Is Seidl's plan optimal for three electrons with a softened Coulomb repulsion?

On a continuous line, the unit cells from x = 0 to 6 have constant densities ρ = A 0.25, B 0.4, C 0.9, D 0.55, E 0.2, F 0.7. Pairs at distance d repel with w = 1/√(d² + 12.25). V is the least mean repulsion of any plan, a joint distribution of the 3 positions with density ρ.

Bounds on V are rounded outwards (lower ones down, upper ones up), and percentages come from the printed numbers. Numbers after “at least” are rounded down, and those after “within” up, as is the constant κ.

With ∫xρ = 9.65 and ∫x²ρ = 38.80, the mean d² of a pair is at most (38.80 − 93.12/3) = 7.76, which would need a fixed centre of mass. As w is falling and convex in d², V ≥ 0.670.

The running totals of ρ are 0.25, 0.65, 1.55, 2.1, 2.3, 3. Seidl's plan puts particles where they reach t, t + 1 and t + 2, for t uniform in (0, 1), moving linearly through
t | positions | repulsion, at the unrounded positions
0 | 0, 2.39, 3.82 | 0.694
0.1 | 0.4, 2.5, 4 | 0.707
0.25 | 1, 2.67, 4.75 | 0.698
0.3 | 1.13, 2.72, 5 | 0.691
0.55 | 1.75, 3, 5.36 | 0.705
0.65 | 2, 3.18, 5.5 | 0.711
1 | 2.39, 3.82, 6 | 0.706
Integrating over t gives V ≤ 0.7034380. The plan would be optimal if w were convex in d, but w is concave below d ≈ 2.47. The tangent at d = 4.46 stays under w down to 0, and using it on that stretch makes w convex and gives V ≥ 0.6780774. The two differ because neighbours come within 1.19.

A plan on cell centres becomes a continuous one, with the same distances, when all particles slide together across their cells. This one gives V ≤ 0.7014:
probability | cells | d | repulsion, rounded
0.1 | ADD | 3, 3, 0 | 0.21693 + 0.21693 + 0.28571 = 0.71957
0.15 | ADE | 3, 4, 1 | 0.21693 + 0.18814 + 0.27472 = 0.67979
0.2 | BCF | 1, 4, 3 | 0.27472 + 0.18814 + 0.21693 = 0.67979
0.05 | BDE | 2, 3, 1 | 0.24807 + 0.21693 + 0.27472 = 0.73972
0.15 | BDF | 2, 4, 2 | 0.24807 + 0.18814 + 0.24807 = 0.68428
0.35 | CCF | 0, 3, 3 | 0.28571 + 0.21693 + 0.21693 = 0.71957

For a lower bound, take any plan and round each coordinate up or down at random, independently and without bias, to a mesh of spacing h. That adds a variance of h²/6 on average, so if w″ ≤ κ the repulsion rises by at most κh²/6 for each pair, or κh²/2 in all. Here w″ peaks at d² = 18.375, and κ = 0.00473 suffices. Whatever the plan, each cell's weight goes equally to its ends, giving node occupations m. So for any potential u on the nodes, the rounded plan costs at least the mesh bound, Σmu + min(repulsion − Σu), minimized over all their configurations. For h = 1, with an optimal u rounded:
x = 0, 1, 2, 3, 4, 5, 6: m = 0.125, 0.325, 0.65, 0.725, 0.375, 0.45, 0.35; u = 0, 0.0576, 0.113, 0.1332, 0.1154, 0.0623, 0.0024
Rounded down, Σmu is 0.26089 and the minimum is 0.43117, with particles at 1, 4 and 4.

Finer meshes, with upper bounds from sliding plans across cells of side h (the best of which stands for V in gap/V), give
h | nodes | mesh bound | κh²/2, rounded up | V ≥ | V ≤ | gap/V | time
1 | 7 | 0.6920 | 0.0024 | 0.6896 | 0.7014 | 1.7% | 0.01 s
1/2 | 13 | 0.69530 | 0.00060 | 0.69470 | 0.69733 | 0.38% | 0.01 s
1/4 | 25 | 0.69590 | 0.00015 | 0.69575 | 0.69644 | 0.099% | 0.02 s
1/8 | 49 | 0.696100 | 0.000037 | 0.696063 | 0.696235 | 0.025% | 0.04 s
1/16 | 97 | 0.696151 | 0.000010 | 0.696141 | 0.696185 | 0.0063% | 0.2 s
1/32 | 193 | 0.6961639 | 0.0000024 | 0.6961615 | 0.6961723 | 0.0016% | 0.8 s

In the finest mesh plan, particles can coincide, and the centre of mass has variance 0.093, against 0.33 in Seidl's. A particle's mean distance to its nearest neighbour, by its cell, is (uncertified)
cell | A | B | C | D | E | F
Seidl's plan | 2.03 | 1.40 | 1.44 | 1.32 | 1.89 | 2.29
mesh plan | 3.09 | 1.53 | 0.56 | 0.92 | 1.04 | 2.71

The best of these bounds are 0.6961615 ≤ V ≤ 0.6961723, so Seidl's plan is too high by at least 1.0%. Changing the range in w = 1/√(d² + s), and taking the better of the mesh h = 1/16 and the bounds from Seidl's plan:
s | V ≥ | V ≤ | Seidl's plan | which is
1 | 1.253522 | 1.253615 | 1.253615 | within 0.0075%, but not proved optimal
4 | 0.97996 | 0.98009 | 0.98242 | too high by at least 0.23%
30.25 | 0.49220 | 0.49222 | 0.49600 | too high by at least 0.76%
110.25 | 0.276563 | 0.276567 | 0.277486 | too high by at least 0.33%